# Second-order perturbation theory made rigorous with dressed annihilators: one Zn–S σ bond and two empty orbitals of Zn(SH)(NH₃)₂⁺ with its Zn–N4 and Zn–N8 bonds stretched to 3.15 Å

Zn(SH)(NH₃)₂⁺, trigonal planar at the metal, with its Zn–N4 and Zn–N8 bonds stretched from 2.03 to 3.15 Å. Bond lengths in Å: Zn–S 2.17. We keep 2 electrons in 4 localized RHF/def2-SVP orbitals, and freeze the other 64. Filled in the mean field: 1 = σ(Zn–S). Empty: 2 = p(Zn), 3 = pz(Zn), 4 = σ*(Zn–S).

H = Σ h_pq E_pq + ½ Σ (pq|rs) (E_pq E_rs − δ_qr E_ps), where E_pq = a†_p↑ a_q↑ + a†_p↓ a_q↓. It is defined by these rounded integrals, in units of 10 millihartree, with h_pq = h_qp and (pq|rs) = (qp|rs) = (rs|pq). Any others are zero.
h11 = −125, h22 = −53, h33 = −49, h44 = −64, h12 = −2, h14 = 6, h24 = 8
(11|11) = 50, (11|22) = 27, (11|33) = 28, (11|44) = 39, (22|22) = 35, (22|33) = 29, (22|44) = 26, (33|33) = 31, (33|44) = 27, (44|44) = 35
(12|12) = 2, (13|13) = 2, (14|14) = 8, (23|23) = 2, (24|24) = 3, (34|34) = 4
(11|12) = 2, (11|14) = −6, (11|24) = 2, (22|12) = −1, (22|14) = 4, (22|24) = −2, (33|14) = 3, (44|12) = 1, (44|14) = −4, (44|24) = 1
(12|24) = 2, (13|23) = −1, (13|34) = 2, (14|24) = −1, (23|34) = −1

Proved bounds are rounded outwards, and the gaps between them come from the printed numbers. Means, estimates and other approximate numbers below are rounded one at a time, so a list of them can miss its exact total in the last digit, and one that shows as zero may just be small.

The aim is to bound the lowest energy E of 2 electrons from below. The plan, which follows Hastings, is to square operators that annihilate the ground state to first order in the repulsion. Write E12 for E_pq with p = 1 and q = 2, n1 = E11, T12 = E12 + E21, a1 = a_1↑ and |A|² = A†A.

## Normal order about the mean field

The mean-field determinant Φ = |2000⟩ has the energy −200, which is worked out below. Let i and j run over its filled orbitals and a and b over its empty ones, and count holes and excited electrons by x1 = 2 − n1, x2 = n2, x3 = n3 and x4 = n4. Then
H = −200 + F + V + V† + W,
where V = ½ Σ (ia|jb) E_ai E_bj excites two electrons:
V = E21² + E31² + 4 E41²
W is the rest of the repulsion, written with operators X_pq (p ≤ q) that give zero on Φ: the de-excitations E_ia, the T_ij and T_ab, and δn_p, which is n_p less its value in Φ. It is Σ (pq|rs) X_pq† X_rs, with a factor ½ on each term in which neither X is a de-excitation. That leaves a one-electron operator F. It is the Fock operator, measured from Φ,
75 x1 − x2 + 5 x3 + 6 x4 + 12 T24
less the self-repulsion that W gives to a single hole or excited electron, which is ½ Σ_k (ik|kj) or ½ Σ_c (ac|cb), summed over the orbitals on its own side:
F = 50 x1 − 21 x2 − 13.5 x3 − 15 x4 + 13 T24

## A trial state

H is small enough to diagonalize numerically, so we use the ground state and its energy to choose a short trial state, allowing up to seven configurations and 26 determinants in all. For an upper bound, mix these configurations, where |2000⟩ means a†_1↑ a†_1↓ acting on the vacuum, and so on:
φ1 = |2000⟩
φ2 = |0002⟩
φ3 = |0200⟩
The determinant |2000⟩ has the energy −2·125 + 50 = −200. By the Slater–Condon rules, the lower triangle of ⟨φi|H + 200|φj⟩ is
φ1: 0
φ2: 8, 107
φ3: 2, 3, 129
Take ψ = 50 φ1 − 4 φ2 − φ3. Then ⟨ψ|H + 200|ψ⟩ = −1535 and ⟨ψ|ψ⟩ = 2517, so E ≤ −200 − 1535/2517 ≤ −200.60.

For comparison, second-order perturbation theory lowers the energy by Σ (ia|jb)(2 (ia|jb) − (ib|ja))/(ε_a + ε_b − ε_i − ε_j). With the diagonal of the Fock matrix as ε, and one term for each set of orbitals, that is 4/148 + 4/160 + 64/162 ≈ 0.45. It is an estimate, and not a bound in either direction.

## Dropping the rest of the repulsion

W gives zero on Φ, so dropping it costs nothing at first order. But it has to be nonnegative, and the factor ½, or the rounding of the integrals, can spoil that. Here |E12|² has the coefficient 2, T24² has 1.5 and each of their cross terms 2, whose square is more than the product. Add a little of some |X|², and pay for that out of F, using |E_ia|² ≤ x_i + x_a, δn_p² ≤ 2 x_p, and T_pq² ≤ 2 x_p + 2 x_q for two filled or two empty orbitals. Where W has some to spare, it can give to F instead, because an integer q has q² ≥ ±q. We tune these amounts numerically for the best bound, together with the weights of the squares in the next section.

Since the δn add up to zero, δn4 can be eliminated, and an exact Cholesky factorization of the coefficients then shows that
W + 0.4 δn2² + 6.3 δn3² + 2.5|E12|² + 0.3|E13|² + 1.4|E14|² − 2.1 δn1² − 0.6 δn4² ≥ 0.
The terms after W are at most 2.1 x1 + 3.3 x2 + 12.9 x3 + 0.8 x4, which comes out of F.

## Dressing the annihilators

To first order the ground state is (1 − ½ Σ t_iajb E_ai E_bj) Φ, for some amplitudes t. To that order it is annihilated by a_a + θ_a and by a_i† + θ_i, where
θ_a = Σ t_iajb a_i E_bj (summed over i, j, b) and θ_i = −Σ t_iajb a_a† E_bj (summed over a, j, b).
Square each of these with a weight w_p, and add its partner w_p |θ_p†|², and the same for spin down. The squares contain w_p x_p, which comes out of F. Their cross terms add up to exactly V + V† if
t_iajb = (ia|jb)/(w_i + w_a + w_j + w_b).
What remains is the anticommutator w_p (θ†θ + θθ†), in which the partner has cancelled the terms with six fermion operators. To bound it, expand θ = Σ c_m m, where each m is a different product of three operators that create holes or excited electrons. Each m†m + mm† is at most 1. If m and m′ have no factor in common, m† anticommutes with m′. If they share one or two factors, their cross terms are at most ½ |c c′| or |c c′| times the number of holes and excited electrons in the spin orbitals that they don't share.

The constants add up to the second-order formula with w_a in place of ε_a and −w_i in place of ε_i, so the weights should be as large as F allows. Its coefficients of x, after paying for W, are (47.9, −24.3, −26.4, −15.8). There are as many holes as excited electrons, so a chemical potential can move any amount from one side to the other. Only the sums w_i + w_a matter, and the tightest limit is about w1 + w3 ≤ 21.5. It can be worth exceeding a limit, but then the leftover one-electron operator goes negative, and that is paid for below. To avoid that, some must also be kept back for the cross terms, and a term b T_pq between two filled or two empty orbitals needs the amounts kept back from them to have a product of about b² or more. We alternate between tuning and adjusting what is kept back for the cross terms, and stop after three adjustments. Tuning the weights numerically, together with the changes to W, gives
w1 = 3.4, w2 = 3.4, w3 = 17, w4 = 18
The second-order formula then gives 4/13.6 + 4/40.8 + 64/42.8 ≈ 1.89.
With Σ for the sum over the two spins, and rounding up,
θ1 = −(2/13.6) a2†E21 − (2/40.8) a3†E31 − (8/42.8) a4†E41
3.4 Σ (θ1†θ1 + θ1θ1†) ≤ 0.41 + 0.12 x2 + 0.06 x3 + 0.13 x4
θ2 = (2/13.6) a1E21
3.4 Σ (θ2†θ2 + θ2θ2†) ≤ 0.15
θ3 = (2/40.8) a1E31
17 Σ (θ3†θ3 + θ3θ3†) ≤ 0.09
θ4 = (8/42.8) a1E41
18 Σ (θ4†θ4 + θ4θ4†) ≤ 1.26

Subtracting all this leaves the one-electron operator
44.5 x1 − 27.82 x2 − 43.46 x3 − 33.93 x4 + 13 T24
It is zero in Φ. Filling the lowest eigenvectors of its matrix, with their eigenvalues bounded in exact arithmetic, shows that it is never below 0. Hence
E ≥ −200 − 0.41 − 0.15 − 0.09 − 1.26 = −201.91

The lower bound is at most 1.31 below the upper bound. Evaluating each nonnegative part in ψ shows where that slack lies.

| part | slack |
| --- | --- |
| the squares of the dressed operators | 0.80 |
| their partners | 0.01 |
| the bounds on the anticommutators | 0.03 |
| the dropped W, and the bounds on the terms added to it | 0.31 |
| the leftover one-electron operator | 0.15 |
| rounding of the total and of the rows above | 0.01 |

We also tried keeping parts of |E12|² and |E14|² back from W and dressing them too, but tuning showed that little or nothing is worth keeping, so we stay with the simpler proof. For such a try we roughly estimate each de-excitation's gain, and take up to four, in the order of their orbitals, from those whose estimates are over 8% of the largest.

## Result

So −201.91 ≤ E ≤ −200.60 is proved for this Hamiltonian. The window is 1.31 wide (about 13 millihartree), against the 0.6 by which the upper bound lies below the mean-field determinant. Diagonalizing in floating point gives E ≈ −200.65, which isn't part of the proof.

# The same method for one Zn–S σ bond and two empty orbitals of Zn(SH)(NH₃)₂⁺ with its Zn–N4 and Zn–N8 bonds stretched to 3.75 Å

Zn(SH)(NH₃)₂⁺, trigonal planar at the metal, with its Zn–N4 and Zn–N8 bonds stretched from 2.03 to 3.75 Å. Bond lengths in Å: Zn–S 2.17. We keep 2 electrons in 4 localized RHF/def2-SVP orbitals, and freeze the other 64. Filled in the mean field: 1 = σ(Zn–S). Empty: 2 = p(Zn), 3 = pz(Zn), 4 = σ*(Zn–S).

H = Σ h_pq E_pq + ½ Σ (pq|rs) (E_pq E_rs − δ_qr E_ps), where E_pq = a†_p↑ a_q↑ + a†_p↓ a_q↓. It is defined by these rounded integrals, in units of 10 millihartree, with h_pq = h_qp and (pq|rs) = (qp|rs) = (rs|pq). Any others are zero.
h11 = −125, h22 = −58, h33 = −54, h44 = −65, h12 = −1, h14 = 6, h24 = 5
(11|11) = 48, (11|22) = 29, (11|33) = 29, (11|44) = 39, (22|22) = 35, (22|33) = 30, (22|44) = 28, (33|33) = 32, (33|44) = 27, (44|44) = 36
(12|12) = 3, (13|13) = 2, (14|14) = 8, (23|23) = 2, (24|24) = 4, (34|34) = 4
(11|12) = 1, (11|14) = −6, (11|24) = 1, (22|12) = −1, (22|14) = 4, (22|24) = −1, (33|14) = 4, (44|12) = 1, (44|14) = −4, (44|24) = 1
(12|24) = 3, (13|34) = 3, (14|24) = −1

The aim is to bound the lowest energy E of 2 electrons from below.

## Normal order about the mean field

The mean-field determinant Φ = |2000⟩ has the energy −202, which is worked out below. Let i and j run over its filled orbitals and a and b over its empty ones, and count holes and excited electrons by x1 = 2 − n1, x2 = n2, x3 = n3 and x4 = n4. Then
H = −202 + F + V + V† + W,
where V = ½ Σ (ia|jb) E_ai E_bj excites two electrons:
V = 1.5 E21² + E31² + 4 E41²
W is the rest of the repulsion, written with operators X_pq (p ≤ q) that give zero on Φ: the de-excitations E_ia, the T_ij and T_ab, and δn_p, which is n_p less its value in Φ. That leaves a one-electron operator F. It is the Fock operator, measured from Φ,
77 x1 − 3 x2 + 2 x3 + 5 x4 + 7 T24
less the self-repulsion that W gives to a single hole or excited electron, which is ½ Σ_k (ik|kj) or ½ Σ_c (ac|cb), summed over the orbitals on its own side:
F = 53 x1 − 23.5 x2 − 17 x3 − 17 x4 + 7 T24

## A trial state

H is small enough to diagonalize numerically, so we use the ground state and its energy to choose a short trial state, allowing up to seven configurations and 26 determinants in all. For an upper bound, mix these configurations, where |2000⟩ means a†_1↑ a†_1↓ acting on the vacuum, and so on:
φ1 = |2000⟩
φ2 = |0002⟩
φ3 = |0200⟩
The determinant |2000⟩ has the energy −2·125 + 48 = −202. By the Slater–Condon rules, the lower triangle of ⟨φi|H + 202|φj⟩ is
φ1: 0
φ2: 8, 108
φ3: 3, 4, 121
Take ψ = 50 φ1 − 4 φ2 − φ3. Then ⟨ψ|H + 202|ψ⟩ = −1619 and ⟨ψ|ψ⟩ = 2517, so E ≤ −202 − 1619/2517 ≤ −202.64.

For comparison, second-order perturbation theory lowers the energy by Σ (ia|jb)(2 (ia|jb) − (ib|ja))/(ε_a + ε_b − ε_i − ε_j). With the diagonal of the Fock matrix as ε, and one term for each set of orbitals, that is 9/148 + 4/158 + 64/164 ≈ 0.48.

## Dropping the rest of the repulsion

W gives zero on Φ, so dropping it costs nothing at first order. But it has to be nonnegative, and the factor ½, or the rounding of the integrals, can spoil that. Here |E13|² has the coefficient 2, T34² has 2 and each of their cross terms 3, whose square is more than the product. Add a little of some |X|², and pay for that out of F, using |E_ia|² ≤ x_i + x_a, δn_p² ≤ 2 x_p, and T_pq² ≤ 2 x_p + 2 x_q for two filled or two empty orbitals. Where W has some to spare, it can give to F instead, because an integer q has q² ≥ ±q.

Since the δn add up to zero, δn4 can be eliminated, and an exact Cholesky factorization of the coefficients then shows that
W + 1.9 δn2² + 7.2 δn3² + 2.3|E12|² + 1.2|E13|² + 2.7|E14|² + 0.8 T24² + 0.9 T34² − 1.7 δn1² − 0.8 δn4² ≥ 0.
The terms after W are at most 4.5 x1 + 7.7 x2 + 17.4 x3 + 5.3 x4, which comes out of F.

## Dressing the annihilators

The constants add up to the second-order formula with w_a in place of ε_a and −w_i in place of ε_i, so the weights should be as large as F allows. Its coefficients of x, after paying for W, are (48.5, −31.2, −34.4, −22.3). Only the sums w_i + w_a matter, and the tightest limit is about w1 + w3 ≤ 14.1. It can be worth exceeding a limit, but then the leftover one-electron operator goes negative, and that is paid for below. Tuning the weights numerically, together with the changes to W, gives
w1 = 4.3, w2 = 4.3, w3 = 9.4, w4 = 15
The second-order formula then gives 9/17.2 + 4/27.4 + 64/38.6 ≈ 2.33.
With Σ for the sum over the two spins, and rounding up,
θ1 = −(3/17.2) a2†E21 − (2/27.4) a3†E31 − (8/38.6) a4†E41
4.3 Σ (θ1†θ1 + θ1θ1†) ≤ 0.68 + 0.22 x2 + 0.12 x3 + 0.23 x4
θ2 = (3/17.2) a1E21
4.3 Σ (θ2†θ2 + θ2θ2†) ≤ 0.27
θ3 = (2/27.4) a1E31
9.4 Σ (θ3†θ3 + θ3θ3†) ≤ 0.11
θ4 = (8/38.6) a1E41
15 Σ (θ4†θ4 + θ4θ4†) ≤ 1.29

Subtracting all this leaves the one-electron operator
44.2 x1 − 35.72 x2 − 43.92 x3 − 37.53 x4 + 7 T24
It is zero in Φ. Filling the lowest eigenvectors of its matrix, with their eigenvalues bounded in exact arithmetic, shows that it is never below 0. Hence
E ≥ −202 − 0.68 − 0.27 − 0.11 − 1.29 = −204.35

The lower bound is at most 1.71 below the upper bound.

| part | slack |
| --- | --- |
| the squares of the dressed operators | 1.17 |
| their partners | 0.01 |
| the bounds on the anticommutators | 0.03 |
| the dropped W, and the bounds on the terms added to it | 0.40 |
| the leftover one-electron operator | 0.09 |
| rounding of the total and of the rows above | 0.01 |

We also tried keeping parts of |E12|² and |E14|² back from W and dressing them too, but tuning showed that little or nothing is worth keeping, so we stay with the simpler proof.

## Result

So −204.35 ≤ E ≤ −202.64 is proved for this Hamiltonian. The window is 1.71 wide (about 17 millihartree), against the 0.64 by which the upper bound lies below the mean-field determinant. Diagonalizing in floating point gives E ≈ −202.68, which isn't part of the proof.

# The same method for four empty orbitals and one lone pair of Be₂ at 3.65 Å

Be₂, with its nuclei 3.65 Å apart along z. We keep 2 electrons in 5 localized RHF/cc-pVTZ orbitals, and freeze the other 6. Filled in the mean field: 1 = s(Be2). Empty: 2 = px(Be2), 3 = py(Be2), 4 = pz(Be1), 5 = pz(Be2).

H = Σ h_pq E_pq + ½ Σ (pq|rs) (E_pq E_rs − δ_qr E_ps), where E_pq = a†_p↑ a_q↑ + a†_p↓ a_q↓. It is defined by these rounded integrals, in units of 10 millihartree, with h_pq = h_qp and (pq|rs) = (qp|rs) = (rs|pq). Any others are zero.
h11 = −65, h22 = −51, h33 = −51, h44 = −19, h55 = −50, h14 = 2, h45 = 4
(11|11) = 34, (11|22) = 34, (11|33) = 34, (11|44) = 15, (11|55) = 34, (22|22) = 36, (22|33) = 33, (22|44) = 15, (22|55) = 33, (33|33) = 36, (33|44) = 15, (33|55) = 33, (44|44) = 37, (44|55) = 16, (55|55) = 37
(12|12) = 7, (13|13) = 7, (14|14) = 1, (15|15) = 7, (23|23) = 2, (25|25) = 2, (35|35) = 2
(11|14) = −2, (11|45) = 1, (22|14) = −3, (22|45) = 1, (33|14) = −3, (33|45) = 1, (44|14) = 2, (44|15) = −3, (44|45) = 1, (55|14) = −2, (55|45) = 1
(12|24) = −1, (13|34) = −1, (15|45) = −1

The aim is to bound the lowest energy E of 2 electrons from below.

## Normal order about the mean field

The mean-field determinant Φ = |20000⟩ has the energy −96, which is worked out below. Let i and j run over its filled orbitals and a and b over its empty ones, and count holes and excited electrons by x1 = 2 − n1, x2 = n2, x3 = n3, x4 = n4 and x5 = n5. Then
H = −96 + F + V + V† + W,
where V = ½ Σ (ia|jb) E_ai E_bj excites two electrons:
V = 3.5 E21² + 3.5 E31² + 0.5 E41² + 3.5 E51²
W is the rest of the repulsion, written with operators X_pq (p ≤ q) that give zero on Φ: the de-excitations E_ia, the T_ij and T_ab, and δn_p, which is n_p less its value in Φ. That leaves a one-electron operator F. It is the Fock operator, measured from Φ,
31 x1 + 10 x2 + 10 x3 + 10 x4 + 11 x5 + 6 T45
less the self-repulsion that W gives to a single hole or excited electron, which is ½ Σ_k (ik|kj) or ½ Σ_c (ac|cb), summed over the orbitals on its own side:
F = 14 x1 − 10 x2 − 10 x3 − 8.5 x4 − 9.5 x5 + 5 T45

## A trial state

H is small enough to diagonalize numerically, so we use the ground state and its energy to choose a short trial state, allowing up to seven configurations and 26 determinants in all. For an upper bound, mix these configurations, where |000↑↓⟩ means a†_4↑ a†_5↓ acting on the vacuum, and so on:
φ1 = |20000⟩
φ2 = |02000⟩ + |00200⟩
φ3 = |00002⟩
φ4 = |000↑↓⟩ − |000↓↑⟩
The determinant |20000⟩ has the energy −2·65 + 34 = −96. By the Slater–Condon rules, the lower triangle of ⟨φi|H + 96|φj⟩ is
φ1: 0
φ2: 14, 64
φ3: 7, 4, 33
φ4: 0, 0, 10, 86
Take ψ = 50 φ1 − 9 φ2 − 9 φ3 + φ4. Then ⟨ψ|H + 96|ψ⟩ = −10489 and ⟨ψ|ψ⟩ = 2745, so E ≤ −96 − 10489/2745 ≤ −99.82.

For comparison, second-order perturbation theory lowers the energy by Σ (ia|jb)(2 (ia|jb) − (ib|ja))/(ε_a + ε_b − ε_i − ε_j). With the diagonal of the Fock matrix as ε, and one term for each set of orbitals, that is 49/82 + 49/82 + 1/82 + 49/84 ≈ 1.79.

## Dropping the rest of the repulsion

W gives zero on Φ, so dropping it costs nothing at first order. But it has to be nonnegative, and the factor ½, or the rounding of the integrals, can spoil that. Here |E12|² has the coefficient 7, T24² has 0 and each of their cross terms −1, whose square is more than the product. Add a little of some |X|², and pay for that out of F, using |E_ia|² ≤ x_i + x_a, δn_p² ≤ 2 x_p, and T_pq² ≤ 2 x_p + 2 x_q for two filled or two empty orbitals. Where W has some to spare, it can give to F instead, because an integer q has q² ≥ ±q.

Since the δn add up to zero, δn5 can be eliminated, and an exact Cholesky factorization of the coefficients then shows that
W + 0.8 δn1² + 1.6|E14|² + 0.2 T24² + 0.2 T34² + 0.4 T45² − 3.3 δn4² − 1.9 δn5² ≥ 0.
The terms after W are at most 3.2 x1 + 0.4 x2 + 0.4 x3 − 0.1 x4 − 1.1 x5, which comes out of F.

## Dressing the annihilators

The constants add up to the second-order formula with w_a in place of ε_a and −w_i in place of ε_i, so the weights should be as large as F allows. Its coefficients of x, after paying for W, are (10.8, −10.4, −10.4, −8.4, −8.4). Only the sums w_i + w_a matter, and the tightest limit is about w1 + w2 ≤ 0.4. It can be worth exceeding a limit, but then the leftover one-electron operator goes negative, and that is paid for below. Tuning the weights numerically, together with the changes to W, gives
w1 = 0.6, w2 = 6.4, w3 = 6.4, w4 = 0.6, w5 = 5.1
The second-order formula then gives 49/14 + 49/14 + 1/2.4 + 49/11.4 ≈ 11.71.
With Σ for the sum over the two spins, and rounding up,
θ1 = −(7/14) a2†E21 − (7/14) a3†E31 − (1/2.4) a4†E41 − (7/11.4) a5†E51
0.6 Σ (θ1†θ1 + θ1θ1†) ≤ 1.27 + 0.46 x2 + 0.46 x3 + 0.41 x4 + 0.53 x5
θ2 = (7/14) a1E21
6.4 Σ (θ2†θ2 + θ2θ2†) ≤ 3.2
θ3 = (7/14) a1E31
6.4 Σ (θ3†θ3 + θ3θ3†) ≤ 3.2
θ4 = (1/2.4) a1E41
0.6 Σ (θ4†θ4 + θ4θ4†) ≤ 0.21
θ5 = (7/11.4) a1E51
5.1 Σ (θ5†θ5 + θ5θ5†) ≤ 3.85

Subtracting all this leaves the one-electron operator
10.2 x1 − 17.26 x2 − 17.26 x3 − 9.41 x4 − 14.03 x5 + 5 T45
It is zero in Φ. Filling the lowest eigenvectors of its matrix, with their eigenvalues bounded in exact arithmetic, shows that it is never below −14.12. Hence
E ≥ −96 − 1.27 − 3.2 − 3.2 − 0.21 − 3.85 − 14.12 = −121.85

The lower bound is at most 22.03 below the upper bound.

| part | slack |
| --- | --- |
| the squares of the dressed operators | 4.95 |
| their partners | 0.40 |
| the bounds on the anticommutators | 0.75 |
| the dropped W, and the bounds on the terms added to it | 2.94 |
| the leftover one-electron operator | 12.99 |

## Dressing the de-excitations too

The squares would vanish on the ground state, to first order, if their amplitudes were right. But moving the pair from 1 to 5 has t ≈ 0.61, against 0.18 in ψ, because its denominator is too small. The dropped W contains (ia|ia) |E_ia|², which repels the state in which both electrons have moved from i to a. So keep a part k |E_ia|² back from W, and dress it as well. Between the occupations (2, 0) and (0, 2) of i and a, |E_ia|² + t (E_ai² + E_ia²) + 2t² is at least the square 2 (t, 1)ᵀ(t, 1), and elsewhere it is nonnegative. That adds 2k to the denominator D = 2 w_i + 2 w_a of this one amplitude. If all of K = (ia|ia) could be kept, the gain would be K²/D − K²/(D + 2K).

| i → a | K | D | estimated gain |
| --- | --- | --- | --- |
| 1 → 2 | 7 | 14 | 1.75 |
| 1 → 3 | 7 | 14 | 1.75 |
| 1 → 4 | 1 | 2.4 | 0.19 |
| 1 → 5 | 7 | 11.4 | 2.37 |

But the more is kept, the more it costs to keep the rest of W nonnegative. In this step we consider only the de-excitations whose estimated gains are over 8% of the largest, and at most the first four of those. Try it for 1 → 2, 1 → 3 and 1 → 5. Tuning everything again gives k = 4.9 for 1 → 2, k = 4.9 for 1 → 3 and k = 3 for 1 → 5.

Since the δn add up to zero, δn5 can be eliminated, and an exact Cholesky factorization of the coefficients then shows that
W − 4.9|E12|² − 4.9|E13|² − 3|E15|² + 0.3 δn1² + 1.1 δn2² + 1.1 δn3² + 1.9|E14|² + 0.5 T24² + 0.5 T34² + 0.6 T45² − 5.3 δn4² − 0.8 δn5² ≥ 0.
Apart from those kept back, the terms after W are at most 2.5 x1 + 3.2 x2 + 3.2 x3 − 0.2 x4 + 0.4 x5, which comes out of F.

The weights from the same tuning are
w1 = 0.5, w2 = 2.4, w3 = 2.4, w4 = 0.5, w5 = 1.9
for which the second-order formula gives 49/15.6 + 49/15.6 + 1/2 + 49/10.8 ≈ 11.32.
With the new denominators in the θ,
0.5 Σ (θ1†θ1 + θ1θ1†) ≤ 1.08 + 0.36 x2 + 0.36 x3 + 0.39 x4 + 0.46 x5
2.4 Σ (θ2†θ2 + θ2θ2†) ≤ 0.97
2.4 Σ (θ3†θ3 + θ3θ3†) ≤ 0.97
0.5 Σ (θ4†θ4 + θ4θ4†) ≤ 0.25
1.9 Σ (θ5†θ5 + θ5θ5†) ≤ 1.6
4.9 (|E12|² + (7/15.6)(E21² + E12²)) ≥ −1.98
4.9 (|E13|² + (7/15.6)(E31² + E13²)) ≥ −1.98
3 (|E15|² + (7/10.8)(E51² + E15²)) ≥ −2.53

Subtracting all this leaves the one-electron operator
11 x1 − 15.96 x2 − 15.96 x3 − 9.19 x4 − 12.26 x5 + 5 T45
It is zero in Φ. Filling the lowest eigenvectors of its matrix, with their eigenvalues bounded in exact arithmetic, shows that it is never below −9.92. Hence
E ≥ −96 − 1.08 − 0.97 − 0.97 − 0.25 − 1.6 − 1.98 − 1.98 − 2.53 − 9.92 = −117.28

The lower bound is at most 17.46 below the upper bound.

| part | slack |
| --- | --- |
| the squares of the dressed operators | 2.18 |
| their partners | 0.18 |
| the bounds on the anticommutators | 0.35 |
| the dressed E12 | 0.83 |
| the dressed E13 | 0.83 |
| the dressed E15 | 1.43 |
| the dropped W, and the bounds on the terms added to it | 2.47 |
| the leftover one-electron operator | 9.20 |
| rounding of the total and of the rows above | −0.01 |

## Result

So −117.28 ≤ E ≤ −99.82 is proved for this Hamiltonian. The window is 17.46 wide (about 175 millihartree), against the 3.82 by which the upper bound lies below the mean-field determinant. Diagonalizing in floating point gives E ≈ −99.85, which isn't part of the proof.

# The same method for one C–C σ and one π bond of silylacetylene with its C1–C2–Si angle at 100°

Silylacetylene (C₂H₄Si, SMILES C#C[SiH3], with its heavy atoms numbered from the left), with its C1–C2–Si angle set to 100°. Bond lengths in Å: C1–C2 1.20. We keep 4 electrons in 4 localized RHF/cc-pVDZ orbitals, and freeze the other 26. Filled in the mean field: 1 = σ(C1–C2), 2 = π(C1–C2). Empty: 3 = π*(C1–C2), 4 = σ*(C1–C2).

H = Σ h_pq E_pq + ½ Σ (pq|rs) (E_pq E_rs − δ_qr E_ps), where E_pq = a†_p↑ a_q↑ + a†_p↓ a_q↓. It is defined by these rounded integrals, in millihartree, with h_pq = h_qp and (pq|rs) = (qp|rs) = (rs|pq). Any others are zero.
h11 = −2785, h22 = −1902, h33 = −1556, h44 = −1112, h14 = −21, h23 = −11
(11|11) = 772, (11|22) = 537, (11|33) = 535, (11|44) = 706, (22|22) = 472, (22|33) = 476, (22|44) = 523, (33|33) = 522, (33|44) = 552, (44|44) = 707
(12|12) = 79, (13|13) = 28, (14|14) = 129, (23|23) = 127, (24|24) = 31, (34|34) = 46
(11|14) = 3, (11|23) = −1, (22|14) = 12, (22|23) = 12, (33|14) = −17, (33|23) = −25, (44|14) = −10, (44|23) = −15
(12|24) = 5, (12|34) = 54, (13|24) = 28, (13|34) = −5, (14|23) = 97, (24|34) = −1

The aim is to bound the lowest energy E of 4 electrons from below.

## Normal order about the mean field

The mean-field determinant Φ = |2200⟩ has the energy −6140, which is worked out below. Let i and j run over its filled orbitals and a and b over its empty ones, and count holes and excited electrons by x1 = 2 − n1, x2 = 2 − n2, x3 = n3 and x4 = n4. Then
H = −6140 + F + V + V† + W,
where V = ½ Σ (ia|jb) E_ai E_bj excites two electrons:
V = 14 E31² + 28 E31E42 + 64.5 E41² + 97 E41E32 + 63.5 E32² + 15.5 E42²
W is the rest of the repulsion, written with operators X_pq (p ≤ q) that give zero on Φ: the de-excitations E_ia, the T_ij and T_ab, and δn_p, which is n_p less its value in Φ. That leaves a one-electron operator F. It is the Fock operator, measured from Φ,
1018 x1 + 435 x2 + 311 x3 + 1186 x4 + T14 − T23
less the self-repulsion that W gives to a single hole or excited electron, which is ½ Σ_k (ik|kj) or ½ Σ_c (ac|cb), summed over the orbitals on its own side:
F = 592.5 x1 + 159.5 x2 + 27 x3 + 809.5 x4 + T14 − T23

## A trial state

H is small enough to diagonalize numerically, so we use the ground state and its energy to choose a short trial state, allowing up to seven configurations and 26 determinants in all. For an upper bound, mix these configurations, where |2200⟩ means a†_1↑ a†_1↓ a†_2↑ a†_2↓ acting on the vacuum, and so on:
φ1 = |2200⟩
φ2 = |2020⟩
φ3 = |↑↑↓↓⟩ − 2|↑↓↑↓⟩ + |↑↓↓↑⟩ + |↓↑↑↓⟩ − 2|↓↑↓↑⟩ + |↓↓↑↑⟩
φ4 = |0202⟩
φ5 = |2002⟩
φ6 = |0022⟩
The determinant |2200⟩ has the energy −2·2785 − 2·1902 + 772 + 472 + 4·537 − 2·79 = −6140. By the Slater–Condon rules, the lower triangle of ⟨φi|H + 6140|φj⟩ is
φ1: 0
φ2: 127, 836
φ3: 582, 258, 26946
φ4: 129, 0, 258, 3321
φ5: 31, 46, −324, 79, 2391
φ6: 0, 129, 582, 127, 28, 4149
Take ψ = 100 φ1 − 14 φ2 − 2 φ3 − 4 φ4 − φ5 + φ6. Then ⟨ψ|H + 6140|ψ⟩ = −354296 and ⟨ψ|ψ⟩ = 10262, so E ≤ −6140 − 354296/10262 ≤ −6174.5.

For comparison, second-order perturbation theory lowers the energy by Σ (ia|jb)(2 (ia|jb) − (ib|ja))/(ε_a + ε_b − ε_i − ε_j). With the diagonal of the Fock matrix as ε, and one term for each set of orbitals, that is 784/2658 + 29908/2950 + 16641/4408 + 16129/1492 + 961/3242 ≈ 25.3.

## Dropping the rest of the repulsion

W gives zero on Φ, so dropping it costs nothing at first order. But it has to be nonnegative, and the factor ½, or the rounding of the integrals, can spoil that. Here W is nonnegative already, but we can still trade terms between it and F. We may add a little of some |X|², and pay for that out of F, using |E_ia|² ≤ x_i + x_a, δn_p² ≤ 2 x_p, and T_pq² ≤ 2 x_p + 2 x_q for two filled or two empty orbitals. Where W has some to spare, it can give to F instead, because an integer q has q² ≥ ±q.

Since the δn add up to zero, δn4 can be eliminated, and an exact Cholesky factorization of the coefficients then shows that
W − 2 δn2² − 3 δn3² ≥ 0.
The terms after W are at most −2 x2 − 3 x3, which comes out of F.

## Dressing the annihilators

The constants add up to the second-order formula with w_a in place of ε_a and −w_i in place of ε_i, so the weights should be as large as F allows. Its coefficients of x, after paying for W, are (592.5, 161.5, 30, 809.5). Only the sums w_i + w_a matter, and the tightest limit is about w2 + w3 ≤ 191.5. It can be worth exceeding a limit, but then the leftover one-electron operator goes negative, and that is paid for below. Tuning the weights numerically, together with the changes to W, gives
w1 = 514, w2 = 77, w3 = 77, w4 = 850
The second-order formula then gives 784/1182 + 29908/1518 + 16641/2728 + 16129/308 + 961/1854 ≈ 79.4.
With Σ for the sum over the two spins, and rounding up,
θ1 = −(28/1182) a3†E31 − (28/1518) a3†E42 − (129/2728) a4†E41 − (97/1518) a4†E32
514 Σ (θ1†θ1 + θ1θ1†) ≤ 9.6 + 2.4 x1 + 4.3 x2 + 5.1 x3 + 4 x4
θ2 = −(97/1518) a3†E41 − (127/308) a3†E32 − (28/1518) a4†E31 − (31/1854) a4†E42
77 Σ (θ2†θ2 + θ2θ2†) ≤ 27.3 + 2.4 x1 + 2.2 x2 + 2.8 x3 + 3 x4
θ3 = (28/1182) a1E31 + (28/1518) a1E42 + (97/1518) a2E41 + (127/308) a2E32
77 Σ (θ3†θ3 + θ3θ3†) ≤ 27.3 + 3.3 x1 + 3.1 x2 + 2.2 x3 + 2.5 x4
θ4 = (129/2728) a1E41 + (97/1518) a1E32 + (28/1518) a2E31 + (31/1854) a2E42
850 Σ (θ4†θ4 + θ4θ4†) ≤ 15.4 + 5.9 x1 + 7.7 x2 + 6.7 x3 + 3.5 x4

Subtracting all this leaves the one-electron operator
64.5 x1 + 67.2 x2 − 63.8 x3 − 53.5 x4 + T14 − T23
It is zero in Φ. Filling the lowest eigenvectors of its matrix, with their eigenvalues bounded in exact arithmetic, shows that it is never below −0.8. Hence
E ≥ −6140 − 9.6 − 27.3 − 27.3 − 15.4 − 0.8 = −6220.4

The lower bound is at most 45.9 below the upper bound.

| part | slack |
| --- | --- |
| the squares of the dressed operators | 26.8 |
| their partners | 1.2 |
| the bounds on the anticommutators | 2.3 |
| the dropped W, and the bounds on the terms added to it | 14.5 |
| the leftover one-electron operator | 1.0 |
| rounding of the total and of the rows above | 0.1 |

## Dressing the de-excitations too

The squares would vanish on the ground state, to first order, if their amplitudes were right. But moving the pair from 2 to 3 has t ≈ 0.41, against 0.14 in ψ, because its denominator is too small. So keep a part k |E_ia|² back from W, and dress it as well.

| i → a | K | D | estimated gain |
| --- | --- | --- | --- |
| 1 → 3 | 28 | 1182 | 0.0 |
| 1 → 4 | 129 | 2728 | 0.5 |
| 2 → 3 | 127 | 308 | 23.7 |
| 2 → 4 | 31 | 1854 | 0.0 |

Try it for 2 → 3. Tuning everything again gives k = 36 for 2 → 3.

Since the δn add up to zero, δn4 can be eliminated, and an exact Cholesky factorization of the coefficients then shows that
W − 36|E23|² + 12|E14|² ≥ 0.
Apart from those kept back, the terms after W are at most 12 x1 + 12 x4, which comes out of F.

The weights from the same tuning are
w1 = 502, w2 = 75, w3 = 75, w4 = 838
for which the second-order formula gives 784/1154 + 29908/1490 + 16641/2680 + 16129/372 + 961/1826 ≈ 70.8.
With the new denominators in the θ,
502 Σ (θ1†θ1 + θ1θ1†) ≤ 9.7 + 2.4 x1 + 4.4 x2 + 5.1 x3 + 4.1 x4
75 Σ (θ2†θ2 + θ2θ2†) ≤ 18.6 + 2.1 x1 + 1.8 x2 + 2.4 x3 + 2.6 x4
75 Σ (θ3†θ3 + θ3θ3†) ≤ 18.6 + 2.8 x1 + 2.6 x2 + 1.8 x3 + 2.1 x4
838 Σ (θ4†θ4 + θ4θ4†) ≤ 15.7 + 6 x1 + 7.8 x2 + 6.9 x3 + 3.6 x4
36 (|E23|² + (127/372)(E32² + E23²)) ≥ −8.4

Subtracting all this leaves the one-electron operator
65.2 x1 + 67.9 x2 − 64.2 x3 − 52.9 x4 + T14 − T23
It is zero in Φ. Filling the lowest eigenvectors of its matrix, with their eigenvalues bounded in exact arithmetic, shows that it is never below −0.7. Hence
E ≥ −6140 − 9.7 − 18.6 − 18.6 − 15.7 − 8.4 − 0.7 = −6211.7

The lower bound is at most 37.2 below the upper bound.

| part | slack |
| --- | --- |
| the squares of the dressed operators | 16.6 |
| their partners | 0.9 |
| the bounds on the anticommutators | 2.1 |
| the dressed E23 | 3.3 |
| the dropped W, and the bounds on the terms added to it | 13.3 |
| the leftover one-electron operator | 1.0 |

## Result

So −6211.7 ≤ E ≤ −6174.5 is proved for this Hamiltonian. The window is 37.2 millihartree wide, against the 34.5 by which the upper bound lies below the mean-field determinant. Diagonalizing in floating point gives E ≈ −6175.0, which isn't part of the proof.